The magnetization curve of the spin-(½, 2) Heisenberg ladder with unequal diagonals

Each cell n ∈ ℤ has spins aₙ and bₙ of lengths ½ and 2 (ħ = 1), and

H = H₀ − h Sᶻ_total, with H₀ = Σₙ [aₙ·aₙ₊₁ + bₙ·bₙ₊₁ + 0.25 aₙ·bₙ + 0.5 aₙ·bₙ₊₁ + 1.5 bₙ·aₙ₊₁].

Bound M, the ground state's Sᶻ per cell, for h ≥ 0.

Bounds on energies, M and h are rounded outwards (lower ones down, upper ones up). Widths come from the printed bounds.

Let e(h) be the ground-state energy per cell. At h = 6, the translates of

K = a₁·a₂ + b₁·b₂ − 0.25 a₁·b₁ + 0.5 a₂·b₂ + 0.5 a₁·b₂ + 1.5 b₁·a₂ − 1.75 aᶻ₁ − 4.25 aᶻ₂ − 3.25 bᶻ₁ − 2.75 bᶻ₂

add up to H. The lowest sectors of K begin at −10.582 for total Sᶻ = 1 (16 states), −11.514 for 2 (12), −11.5355 for 3 (8) and −10.580 for 4 (4). So e(6) ≥ −11.536.

Below, L ≤ e comes in the same way from clusters of up to seven spins, with optimized weights. These are separate certificates, which are not printed, and L(6) = −11.084 improves on the bound from K. A matrix-product state with ⟨H₀⟩ ≤ ε and magnetization m (both rounded safely) gives e ≤ U = ε − hm, rounded up. Reversing all spins shows that M ≥ 0 for h > 0. A ground state at h is a trial state at h′, so (h′ − h)M ≤ U(h) − L(h′), and the best h′ on each side gives the last column. A cluster certificate proves M = 2.5 for h > 10.001.

h | ε | m | U | L | proved M
0 | −7.0251 | 0 | −7.0251 | −7.316 | within ±0.32
1 | −6.928 | 0.1789 | −7.1069 | −7.398 | 0 to 0.53
2 | −6.5929 | 0.4014 | −7.3957 | −7.662 | 0.03 to 0.75
3 | −6.0041 | 0.6366 | −7.9139 | −8.151 | 0.25 to 0.97
4 | −5.1563 | 0.8787 | −8.6711 | −8.882 | 0.52 to 1.19
5 | −4.0457 | 1.1254 | −9.6727 | −9.858 | 0.79 to 1.42
6 | −2.6688 | 1.3757 | −10.923 | −11.084 | 1.06 to 1.64
7 | −1.0197 | 1.6294 | −12.4255 | −12.56 | 1.34 to 1.87
8 | 0.915 | 1.8873 | −14.1834 | −14.287 | 1.62 to 2.09
9 | 3.1708 | 2.1525 | −16.2017 | −16.266 | 1.91 to 2.30
10 | 6.50001 | 2.5 | −18.49999 | −18.50001 | 2.23 to 2.5
11 | 6.5 | 2.5 | −21 | −21 | 2.5

The trial magnetization rises at every step of this grid until it saturates.

At h = 5, the rows 4 and 6 give (−8.882 + 9.6727)/1 ≤ M ≤ (−9.6727 + 11.084)/1. That interval depends on the cluster (a run of sites in the order a₁, b₁, a₂, …) as follows. The row a₁…b₂ beats the −11.536 of K on the same cluster, because K has simple weights in place of the optimal ones.

best of up to three clusters of each length, by the sum of both L | L(4) | L(6) | M(5) | width, as a part of saturation | time
a₁…b₂ | −9.526 | −11.517 | 0.14 to 1.85 | 68% | 0.1 s
b₁…b₃ | −9.058 | −11.253 | 0.61 to 1.59 | 39% | 0.3 s
a₁…b₃ | −9.025 | −11.177 | 0.64 to 1.51 | 35% | 2 s
first table (up to 7 spins) | −8.882 | −11.084 | 0.79 to 1.42 | 25% | 5 s

The rounded table can't prove an exactly flat plateau, but it limits how wide one can be. A state of magnetization M has ⟨H₀⟩ ≥ L + hM for every row of the first table. To be a ground state it must lie at or below every trial energy, which is possible only between the fields listed here for chosen values of M.

M | ⟨H₀⟩ ≥ | lowest h | highest h
1/2 | −6.651 | (−6.651 + 6.928)/(0.5 − 0.1789) ≥ 0.86 | (−5.1563 + 6.651)/(0.8787 − 0.5) ≤ 3.95
3/2 | −2.06 | (−2.06 + 4.0457)/(1.5 − 1.1254) ≥ 5.30 | (0.915 + 2.06)/(1.8873 − 1.5) ≤ 7.69